Completing the square for LiH₈¹⁰⁺ as a centred hexagonal bipyramid

Nucleus 1 (charge 3) is at (0,0,0); nuclei 2–7 (charge 1) are at height z = 0, 0.8 from the z axis, at azimuths 0°, 60°, …, 300°; nucleus 8 (charge 1) is at (0,0,0.48); nucleus 9 (charge 1) is at (0,0,−0.48). They are held fixed. An electron in ℝ³, at distances r₁, …, r₉ from them, has H = −½Δ − 3/r₁ − 1/r₂ − … − 1/r₉ in atomic units. We bound its ground energy E from below by an inequality that holds point by point.

Bounds are rounded outwards (lower ones down, upper ones up). Gaps, and the percentages of them closed, come from the printed numbers.

For any real vector field F, ‖∇ψ + Fψ‖² ≥ 0 shows that E is at least the infimum of W = V + ½div F − ½|F|², V being H's potential. With unit vectors uᵢ pointing away from the nuclei, div uᵢ = 2/rᵢ. So F = 3u₁ + u₂ + u₃ + u₄ + u₅ + u₆ + u₇ + u₈ + u₉ cancels V exactly, but reaches |F| = 11 far away and proves only E ≥ −60.5.

The point group D₆h makes the sites within {2–7} and {8,9} equivalent. The distances are
site | to 1 | to 2–7 | to 8,9
1 | – | 0.8 (×6) | 0.48 (×2)
2 | 0.8 | 0.8 (×2), 1.39 (×2), 1.6 | 0.933 (×2)
8 | 0.48 | 0.933 (×6) | 0.96

Keep those cusps but let F = Σ fᵢuᵢ weaken with tᵢ = rᵢ/(rᵢ + 0.8). Then V + ½div F = Σ [(fᵢ − Zᵢ)/rᵢ + ½uᵢ·∇fᵢ], Zᵢ being the charges. Tuning the coefficients, and then searching among round ones nearby, gives
f₁ = 3 − 1.5t₁ + 1.5t₁² + 3.5t₁(t₈+t₉),
f₂ = 1 − 2.5t₂ − 3.5t₂² − 2t₂t₁ + 1.5t₂(t₃+t₇) + t₂(t₄+t₆) + t₂t₅ − t₂(t₈+t₉),
f₈ = 1 − t₈ + 0.5t₈² + 3.5t₈t₁ − 0.5t₈(t₂+t₃+t₄+t₅+t₆+t₇) + 4.5t₈t₉,
and the others by symmetry. Far away every t is 1, so Σ fᵢ = 10 + 6×(−3) + 2×5.5 = 3 and W = −4.5. At some nearer points, in floating point, with W from the two rounded columns before it:
point | all tᵢ | all fᵢ | V + ½div F | ½F² | W
midway 1–8 | 0.23 0.51 0.51 0.51 0.51 0.51 0.51 0.23 0.47 | 3.30 −0.22 −0.22 −0.22 −0.22 −0.22 −0.22 1.12 0.79 | −11.540 | 3.353 | −14.893
midway 1–2 | 0.33 0.33 0.46 0.57 0.60 0.57 0.46 0.44 0.44 | 3.69 0.31 −0.24 −0.75 −0.90 −0.75 −0.24 1.38 1.38 | −10.764 | 4.826 | −15.590
midway 2–3 | 0.46 0.33 0.33 0.57 0.64 0.64 0.57 0.51 0.51 | 4.29 0.20 0.20 −0.96 −1.35 −1.35 −0.96 1.84 1.84 | −9.873 | 6.057 | −15.930
midway 2–8 | 0.37 0.37 0.48 0.58 0.60 0.58 0.48 0.37 0.51 | 3.78 0.19 −0.30 −0.77 −0.92 −0.77 −0.30 1.45 1.33 | −10.107 | 5.810 | −15.917
midway 2–4 | 0.33 0.46 0.33 0.46 0.57 0.60 0.57 0.44 0.44 | 3.69 −0.24 0.31 −0.24 −0.75 −0.90 −0.75 1.38 1.38 | −10.764 | 4.826 | −15.590
At a nucleus W stays finite, but can depend on the direction of approach: −15.65 at 1, −14.16 ± 1.74 at 2 and −13.78 ± 1.50 at 8. The lowest value that a search finds is −16.046, at the distances 0.55, 0.53, 0.54, 0.97, 1.3, 1.3, 0.97, 0.90, 0.51 from the nuclei. Points prove nothing between them, so interval arithmetic covers space, up to symmetry, with about 70000 boxes, and proves W ≥ −16.05 in all of them and beyond. Hence E ≥ −16.05.

W is concave in the coefficients, so tuning them is a convex problem. The proved floors below come from unrounded coefficients, tuned with a penalty on their size and a margin far away to spare boxes; the last column is the optimum without those, on sample points and uncertified. If ten million boxes give no proof, the penalty is raised, and the table counts only the last try. Gaps are measured from the top of −15.6581 ≤ E ≤ −15.6503, which 20 Sturmian shells give in 2.6 s.
terms in fᵢ | coefficients | E ≥ | gap/(−E) | boxes | time | optimum
tᵢ | 3 | −18.4 | 18% | 2000 | 0.7 s | −18.3
up to tᵢ² | 6 | −17.1 | 9.3% | 100000 | 0.8 s | −17.0
up to tᵢ⁴ | 12 | −16.36 | 4.5% | 50000 | 0.7 s | −16.18
up to tᵢ², tᵢtⱼ | 16 | −15.86 | 1.3% | 1000000 | 13 s | −15.72
up to tᵢ³, tᵢtⱼ | 19 | −15.78 | 0.83% | 5000000 | 42 s | −15.69
up to tᵢ⁴, tᵢtⱼ, tᵢ²tⱼ, tᵢtⱼ² | 42 | −15.743 | 0.59% | 800000 | 10 s | −15.657

From the optimum −17.0, two more powers of tᵢ close 61% of the gap, and the products tᵢtⱼ instead close 95%. Leaving out one product and its symmetric partners lowers the optimum −15.72 to −15.83 for t₁t₂ (0.8 apart) and −15.74 for t₁t₈ (0.48 apart), but widens the fourth row's optimal gap by under a fifth for t₂t₃ (0.8 apart), t₂t₄ (1.39 apart), t₂t₅ (1.6 apart), t₂t₈ (0.933 apart) or t₈t₉ (0.96 apart).